The best shape of cluster for the ionic t–V model on the edge-centred cubic lattice at n = 1/2

Spinless fermions move on an infinite three-dimensional lattice with sites A, B, C and D in each cell. Each cell's bonds, with the far end's cell offset in brackets, are A–B, A–C, A–D, B–A(1,0,0), C–A(0,1,0), D–A(0,0,1). Coordination numbers are 6 for A, and 2 for B, C and D.

  H = Σ_bonds [−t T_ij + V q_i q_j] + Σ_sites ε q_i,

with T_ij = c†_i c_j + h.c. and q_i = n_i − ½. Here t = 1 and V = 0.5; ε = 0.25 on A; ε = −0.25 on B, C and D. There are n = 1/2 fermions per site, or 2 per cell, and e is the ground-state energy per site.

Which of these clusters of six sites gives the highest lower bound on e? Sites are named by position, so B100 is site B of cell (1,0,0).
  (a) A000 B000 C000 A010 B010 A100
  (b) A000 B000 C000 D000 A001 A010
  (c) A000 B000 C000 D000 A001 B001
  (d) A011 B011 C101 D110 A111 C111
  (e) B011 C101 D110 A111 B111 C111

Bounds are rounded outwards (lower ones down, upper ones up). Gaps come from the printed numbers.

Averaging a ground state over the lattice's symmetries keeps its energy and gives equivalent terms equal means. The equivalent sites are B ~ C ~ D. So if a cluster operator h has the same total coefficient, for each type of term, as one cell of H − μ Σ q_i, then 4e = ⟨h⟩, which is at least the lowest level λ of h over all sectors of particle number. Each bound has its own best μ, and a cluster's means refer to a mixture of the lowest states of h with the right density. A cell has six bonds, so with the sites numbered as listed, equal weights are:
cluster | bonds | shape | weight of a bond | of a site (A, B)
(a) | 12 13 26 34 45 | path | 6/5 | 1/3, 1
(b) | 12 13 14 36 45 | tree | 6/5 | 1/3, 1
(c) | 12 13 14 45 56 | tree | 6/5 | 1/2, 3/4
(d) | 12 25 35 45 56 | tree | 6/5 | 1/2, 3/4
(e) | 14 24 34 45 46 | star | 6/5 | 1, 3/5

Upper bounds come from trial states. Uncorrelated sites, filled at random so as to minimize just the on-site terms, have energy −0.125. A Hartree–Fock state in a doubled cell (densities that differ by up to 0.67 on equivalent sites) gives e ≤ −0.6352. Separate rods holding 5/6 of the bonds, in matrix-product states of bond dimension 50, give e ≤ −0.5834. A gap is the distance from a lower bound to −0.6352, relative to the energy −0.125 + 0.6352 = 0.5102 gained over the uncorrelated sites.

Each bound is at its best μ. N lists the particle numbers in one optimal mixture, with uncertified probabilities.
cluster | equal weights | optimized weights | gap | N | seconds
(a) | −1.1498 | −1.0879 | 89% | 2 (0.02), 3 (0.98) | 0.2
(b) | −1.1378 | −0.9377 | 59% | 1 (0.11), 3 (0.81), 5 (0.08) | <0.1
(c) | −1.0043 | −0.9378 | 59% | 1 (0.01), 2 (0.43), 3 (0.13), 4 (0.42), 5 (0.01) | <0.1
(d) | −0.9524 | −0.8108 | 34% | 1 (0.150), 2 (0.345), 4 (0.391), 5 (0.114) | <0.1
(e) | −0.7278 | −0.7278 | 18% | 1 (0.49), 5 (0.51) | <0.1

Cluster (e) is best either way. Reweighting helps (b) most, by 0.2001.

The weights of (a), at μ = −0.47, round to
  h = −1.51 T_12 − 1.98 T_13 − 0.48 T_26 − 1.53 T_34 − 0.5 T_45 + 0.67 q_1 q_2 + 1.02 q_1 q_3 + 0.31 q_2 q_6 + 0.68 q_3 q_4 + 0.32 q_4 q_5 + 0.27 q_1 + 0.24 q_4 + 0.21 q_6 + 0.22 q_2 + 0.23 q_3 + 0.21 q_5.
With 0, 1, 2, … fermions the lowest levels are about 0.06, −3.29, −4.352, −4.351, −3.92, −2.40, 1.44. The proved minimum gives e ≥ −4.3516/4 = −1.0879.

The weights of (d), at μ = −0.29, round to
  h = −0.04 T_12 − 1.37 T_25 − 4.59(T_35 + T_45 + T_56)/3 − 0.04 q_1 q_2 + 1.36 q_2 q_5 + 1.68(q_3 q_5 + q_4 q_5 + q_5 q_6)/3 + 0.54 q_5 + 0.05 q_2 + 0.07(q_3 + q_4 + q_6)/3.
The levels are about 0.42, −3.239, −3.242, −3.222, −3.245, −3.245, 1.08. The proved minimum gives e ≥ −3.2453/4 ≥ −0.8114. A separate certificate, not shown, has less rounded coefficients, and its own minimum over all particle numbers gives −0.8108.

For (e) the weights, at μ = −0.297, round to
  h = −6(T_14 + T_24 + T_34 + T_45 + T_46)/5 + 3(q_1 q_4 + q_2 q_4 + q_3 q_4 + q_4 q_5 + q_4 q_6)/5 + 0.547 q_4 + 0.141(q_1 + q_2 + q_3 + q_5 + q_6)/5.
The levels are about 0.41, −2.911, −2.862, −2.85, −2.863, −2.911, 1.09. The proved minimum gives e ≥ −2.9113/4 ≥ −0.7279. A separate certificate with less rounded coefficients gives −0.7278.

The gap 0.0926 of (e) splits among the terms of H by the difference of their uncertified means:
term | coefficient per site | mean in the bound | in the best trial state | part of the gap
T_ij | −1.5 | 0.435 | 0.393 | 0.063
q_i q_j | 0.75 | −0.093 | −0.051 | 0.032
q_i on A | 0.0625 | −0.046 | −0.059 | −0.001
q_i on B, C and D | −0.1875 | 0.015 | 0.020 | −0.001

Two shapes can share H, each adding its own λ. Pairing (e) with (a), (b), (c) or (d) gains nothing at this precision.

Result: −0.7278 ≤ e ≤ −0.6352, a gap of 18%. The lower bound comes from the separate certificate for cluster (e).

With V set to zero, the optimized bounds become (a) −1.0003, (b) −0.8683, (c) −0.8683, (d) −0.7526 and (e) −0.6738, so the lead is unchanged.